Ground state of 6 logarithmic charges on the half-line x > −4 beside 2 fixed charges

6 classical unit charges move on the half-line x > −4, with the pair energy −ln|x − x′|. Each also has the energy U(x) = (1/2)x − 2 ln|x + 4| − 2 ln|x|, from a uniform field, a charge 2 fixed at −4 and a charge 2 fixed at 0. Find the lowest energy E₀, and how many charges lie on each side of 0.

Bounds, including the cost of any other n, are rounded outwards (lower ones down, upper ones up). Gaps come from the printed bounds.

With the order fixed, and the number n of charges left of 0, every term is convex, so the energy lies above its tangent plane and a stationary point is that sector's minimum. Following Stieltjes, let y = Π(x − x_i). The force on x_i from the other mobile charges is y″/(2y′), and must equal U′ = 1/2 − 2/(x + 4) − 2/x. So (x² + 4x)y″ + (−x² + 4x + 16)y′ vanishes at all 6 zeros of y, and is a multiple of y. The leading power fixes the factor as −6x + λ, with λ still free.

Moving −6xy to the left leaves a tridiagonal eigenvalue problem for λ:
1 ↦ 6x
x ↦ 5x² + 4x + 16
x² ↦ 4x³ + 10x² + 40x
x³ ↦ 3x⁴ + 18x³ + 72x²
x⁴ ↦ 2x⁵ + 28x⁴ + 112x³
x⁵ ↦ x⁶ + 40x⁵ + 160x⁴
x⁶ ↦ 54x⁶ + 216x⁵
The leading minors of λ minus this matrix, by the three-term recursion, are
λ
λ² − 4λ − 96
λ³ − 14λ² − 256λ + 960
λ⁴ − 32λ³ − 292λ² + 6720λ + 10368
λ⁵ − 60λ⁴ + 268λ³ + 19600λ² − 91776λ − 612864
λ⁶ − 100λ⁵ + 2348λ⁴ + 19120λ³ − 782336λ² + 907776λ + 21196800
λ⁷ − 154λ⁶ + 7532λ⁵ − 94712λ⁴ − 1872704λ³ + 38920320λ² − 7999488λ − 1012248576

The last has 7 real roots. Each gives a y with a different n, as isolating its zeros in interval arithmetic shows, so every sector is covered. Σx and E use the unrounded zeros.
λ | Σx | zeros | n | E, at least
−15.913 | 69.913 | 2.109, 4.628, 7.923, 12.16, 17.686, 25.406 | 0 | −54.9408
−4.667 | 58.667 | −2.788, 3.27, 6.635, 10.907, 16.454, 24.19 | 1 | −57.548274
6.627 | 47.373 | −3.129, −1.968, 5.049, 9.47, 15.086, 22.865 | 2 | −57.0210
18.985 | 35.015 | −3.323, −2.452, −1.365, 7.528, 13.371, 21.256 | 3 | −53.4263
33.033 | 20.967 | −3.456, −2.763, −1.9, −0.97, 10.923, 19.134 | 4 | −46.5493
48.996 | 5.004 | −3.554, −2.986, −2.274, −1.484, −0.717, 16.02 | 5 | −36.0426
66.94 | −12.94 | −3.629, −3.154, −2.554, −1.874, −1.179, −0.55 | 6 | −21.4557
Each sector attains its E, so −57.548274 ≤ E₀ ≤ −57.548273, with n = 1. Any other n costs at least 0.52 more. For n = 1, y ≈ x⁶ − 58.67x⁵ + 1202x⁴ − 9962x³ + 22792x² + 76600x − 262600.

Cluster bounds, for comparison. Averaging over all subsets of m charges, E is 30/(m(m − 1)) times the mean energy of a subset in the weaker field tU, with t = (m − 1)/5. The same equation gives a subset's minimum. The last column is the gap per pair, relative to the unit coupling.
m | t | best positions | minimum | factor | lower bound | gap
2 | 1/5 | −2.682, 15.733 | −4.40836 | 15 | −66.126 | 57%
3 | 2/5 | −2.743, 7.273, 19.649 | −12.52141 | 5 | −62.608 | 34%
4 | 3/5 | −2.768, 4.922, 11.632, 21.793 | −24.13489 | 5/2 | −60.338 | 19%
5 | 4/5 | −2.781, 3.864, 8.371, 14.451, 23.19 | −39.15853 | 3/2 | −58.738 | 7.9%